Certified correlations of the spin-½ Heisenberg chain of linked three-pointed stars

Each cell n ∈ ℤ has spins aₙ, bₙ, cₙ and dₙ of length ½ (ħ = 1), and

H = Σₙ [aₙ·bₙ + bₙ·cₙ + bₙ·dₙ + 2 dₙ·aₙ₊₁].

Bound the mean of O = dₙ·aₙ₊₁, averaged over n, in every ground state, and then other correlations.

Bounds, including those on probabilities, are rounded outwards (lower ones down, upper ones up). Widths and probabilities come from the printed bounds.

The spectrum of O runs from −0.75 to 0.25. A matrix-product state of bond dimension χ = 48 has energy at most U = −2.3984 per cell. A ground state of H is a trial state for H + tΣₙO, so if that operator's energy is at least L(t), then t⟨O⟩ ≥ L(t) − U.

For t = 1, that operator is the sum of the translates of

K = 0.25 a₁·b₁ + 0.75 a₂·b₂ + b₁·c₁ + b₁·d₁ + 3 d₁·a₂.

The sectors of K begin at −3.093 for total spin 0, −3.1154 for 1, −2.017 for 2 and 1.5 for 3. So ⟨O⟩ ≥ (−3.116 + 2.3984)/1 ≥ −0.718.

For t = −0.5, take

K = 0.45 a₁·b₁ + 0.55 a₂·b₂ + b₁·c₁ + b₁·d₁ + 1.5 d₁·a₂.

The sectors of K begin at −2.016 for total spin 0, −2.078 for 1, −1.002 for 2 and 1.125 for 3. So ⟨O⟩ ≤ (−2.078 + 2.3984)/(−0.5) ≤ −0.640.

Averaged over translations, any state's density matrix on the consecutive sites a₁, b₁, c₁, d₁, a₂, b₂, c₂, d₂, a₃, b₃, c₃ (written a₁…c₃) has equal marginals on its first and last seven spins. Minimizing the energy over all such matrices, at round values of t picked with hindsight from the optimization below, gives:

t | L(t) | ⟨O⟩
−0.2 | −2.2611 | ≤ −0.686
−0.1 | −2.3298 | ≤ −0.686
−0.05 | −2.3643 | ≤ −0.682
0.1 | −2.4684 | ≥ −0.700
0.2 | −2.5383 | ≥ −0.700
0.5 | −2.750 | ≥ −0.704

With t optimized for each side (in places only coarsely), and shown rounded, the interval closes as follows. Each row rests on separate certificates, which are not printed. Widths are fractions of the operator's spectral range.

best cluster tried of each length, by L(0) | L(0) | best t found (lower, upper) | ⟨O⟩ | width | time
b₁…b₂ | −2.461 | 2.0, −0.73 | −0.726 to −0.483 | 24% | 0.3 s
a₁…b₂ | −2.414 | 1.07, −0.64 | −0.717 to −0.642 | 7.5% | 0.05 s
a₁…c₂ | −2.4055 | 0.69, −0.47 | −0.712 to −0.660 | 5.2% | 0.06 s
a₁…d₂ | −2.4055 | 0.69, −0.47 | −0.712 to −0.660 | 5.2% | 0.1 s
c₁…c₃ | −2.3997 | 0.27, −0.22 | −0.703 to −0.681 | 2.2% | 0.2 s
c₁…d₃ | −2.39913 | 0.20, −0.175 | −0.701 to −0.685 | 1.6% | 0.8 s
a₁…c₃ | −2.39884 | 0.15, −0.138 | −0.700 to −0.687 | 1.3% | 5 s

Without any U, a₁…c₃ allows −0.75 to 0.25; with U = −1.24999 (χ = 1), −0.75 to 0.001; with U = −2.307 (χ = 2), −0.748 to −0.575; with U = −2.396 (χ = 4), −0.708 to −0.677.

The same method bounds other means. The last two columns, from the density matrix that gives L(0) and from the trial state, are uncertified.

operator | spectral range | proved on a₁…c₃ | width | at L(0) | trial state
aₙ·bₙ | 1 | −0.176 to −0.149 | 2.7% | −0.163 | −0.161
bₙ·cₙ | 1 | −0.695 to −0.678 | 1.7% | −0.687 | −0.688
dₙ·aₙ₊₁ | 1 | −0.700 to −0.687 | 1.3% | −0.693 | −0.694
cₙ·dₙ | 1 | 0.122 to 0.140 | 1.8% | 0.131 | 0.131
cₙ·aₙ₊₁ | 1 | −0.163 to −0.136 | 2.7% | −0.149 | −0.149
dₙ·bₙ₊₁ | 1 | 0.116 to 0.134 | 1.8% | 0.125 | 0.124
aₙ·dₙ | 1 | 0.026 to 0.046 | 2.0% | 0.036 | 0.034
cₙ·bₙ₊₁ | 1 | 0.045 to 0.073 | 2.8% | 0.059 | 0.054
aₙ·aₙ₊₁ | 1 | −0.045 to −0.024 | 2.1% | −0.035 | −0.032

These averages over n have consequences. The spins bₙ and cₙ are entangled for at least some n, as −0.678 < −0.25, the limit for separable states, and form a singlet with mean probability 92.8 to 94.5%. The spins dₙ and aₙ₊₁ are entangled for at least some n, as −0.687 < −0.25, and form a singlet with mean probability 93.7 to 95.0%.